Pairing of 10 active spin-½ atoms in shells of an isotropic three-dimensional trap: quasi-spin bounds

Above one frozen level, the model keeps three levels at ε = 0, 1, 2 (in model units), with room for Ω = 3, 6, 10 time-reversed pairs. All 10 spin-½ atoms are paired (seniority 0). With p_j pairs in level j, and S₊ = Σ S_j₊ creating a pair in any state,
H = 2 p₂ + 4 p₃ − G S₊S₋, G = 0.25.
Bound the lowest energy E in this sector.

Bounds are rounded outwards (lower ones down, upper ones up), and the terms that go into them to the safe side. Gaps come from the printed numbers, unless stated otherwise.

The levels are quasi-spins 3/2, 3, 5, with S_j₊S_j₋ = p_j(Ω_j − p_j + 1). The Fermi sea p = (3, 2, 0) gives E ≤ 4 − 0.25·(3·1 + 2·5) = 0.75. The total quasi-spin is ≤ 19/2, so its Casimir gives S₊S₋ ≤ 5·15 = 75 and E ≥ 4 − 0.25·75 = −14.75. The state φ that attains 75 fills each level to 5/19, and has energy (5/19)·52 − 18.75 ≤ −5.06.

Schur complement. The state φ draws 5 of 19 places without replacement, so its energy variance is (5·14/18)·[184/19 − (52/19)²] ≤ 8.532. Orthogonal to φ the quasi-spin is ≤ 17/2, so S₊S₋ ≤ 4·14 and H ≥ 4 − 0.25·56 = −10. With φ's energy rounded down, the lower root of (−5.066 − E)(−10 − E) = 8.532 gives E ≥ −11.36.

Cauchy–Schwarz. With weights w = 0.24, 0.35, 0.41 of sum 1, S₊S₋ ≤ Σ S_j₊S_j₋/w_j, so H ≥ Σ f_j(p_j) with convex f_j:
f₁ = −(0.25/0.24) p(4 − p), increments −3.13, −1.04, 1.04
f₂ = 2 p − (0.25/0.35) p(7 − p), increments −2.29, −0.86, 0.57, 2.00, 3.43, 4.86
f₃ = 4 p − (0.25/0.41) p(11 − p), increments −2.10, −0.88, 0.34, 1.56, …, 8.88
The 5 smallest increments end at −0.88 (next: −0.86) and give p = (2, 1, 2), so E ≥ −4.167 − 2.286 − 2.976 ≥ −9.43.

Two-level pieces. Write H as a sum of two pieces, each with one step of the spectrum and a share of G, so that E is at least the sum of their minima. With q pairs above level k, a piece is tridiagonal in q, for two quasi-spins that Perron–Frobenius makes maximal.
k | piece | quasi-spins | q | lowest ≥
1 | 2 q − 0.12 S₊S₋ | 3/2, 8 | 2 to 5 | −1.724
2 | 2 q − 0.13 S₊S₋ | 9/2, 5 | 0 to 5 | −6.020
Piece 1 has diagonal (0.04, 0.48, 1.4, 2.8) and off-diagonal −0.12·(√126, √208, √180). Shifted by 1.724, its pivots are 1.76, 1.18, 0.576, 0.023 > 0.
Piece 2 has diagonal (−3.25, −2.42, −1.07, 0.8, 3.19, 6.1) and off-diagonal −0.13·(√250, √432, √504, √448, √270). Shifted by 6.020, its pivots are 2.77, 2.07, 1.43, 0.868, 0.489, 2.8 > 0.
Summing both, E ≥ −7.75.

Barta. No off-diagonal element of H is positive, so E is at least the least local energy Hψ/ψ of any ψ > 0. With the amplitude Π x_j^p_j on each placement of the 5 pairs, Hψ/ψ = Σ 2ε_j p_j − G[5 + (Σ p_j/x_j)(Σ (Ω_j − p_j) x_j)]. For x = 1, 0.588, 0.407, the five lowest of the 18 fillings p and the highest are
(0, 0, 5): 20 − 0.25·(5 + 12.2851·8.563) ≥ −7.55
(0, 5, 0): 10 − 0.25·(5 + 8.5035·7.658) ≥ −7.53
(3, 2, 0): 4 − 0.25·(5 + 6.402·6.422) ≥ −7.53
(0, 1, 4): 18 − 0.25·(5 + 11.529·8.382) ≥ −7.41
(0, 4, 1): 12 − 0.25·(5 + 9.26·7.839) ≥ −7.40
(2, 0, 3): 12 − 0.25·(5 + 9.372·7.377) ≥ −6.54
So E ≥ −7.55.

The projected BCS state (S₁₊ + 0.61 S₂₊ + 0.4 S₃₊)⁵|0⟩/5! has a squared norm of about 48.8, the t⁵ coefficient of (1 + t)³ (1 + 0.3721 t)⁶ (1 + 0.16 t)¹⁰. It has ⟨p⟩ ≈ 1.67, 1.82, 1.51 and, from unrounded values, Σ 2ε_j⟨p_j⟩ ≤ 9.67991 and ⟨S₊S₋⟩ ≥ 66.77787, so E ≤ 9.67991 − 0.25·66.77787 ≤ −7.0145. Barta's least and greatest local energies Hψ/ψ for a converged ψ > 0 (18 components, 9 ms) give −7.0175 ≤ E ≤ −7.0174, with ⟨p⟩ ≈ 1.67, 1.81, 1.52. That upper bound is a gain of 7.7674 on the sea, of which this projected state misses 0.037%.

The column G = 0.25 gives the gap from each lower bound above to −7.0174, as a share of that gain. The other two use their own gains, and retuned, unrounded bounds.
method | G = 0.0625 | G = 0.25 | G = 1 | time
Casimir | 877% | 99.6% | 17% | <1 ms
Schur | 806% | 56% | 0.72% | <1 ms
Cauchy–Schwarz | 197% | 31% | 18% | 30 ms
two-level pieces | 203% | 9.4% | 0.33% | 7 ms
Barta | 101% | 6.9% | 0.23% | 20 ms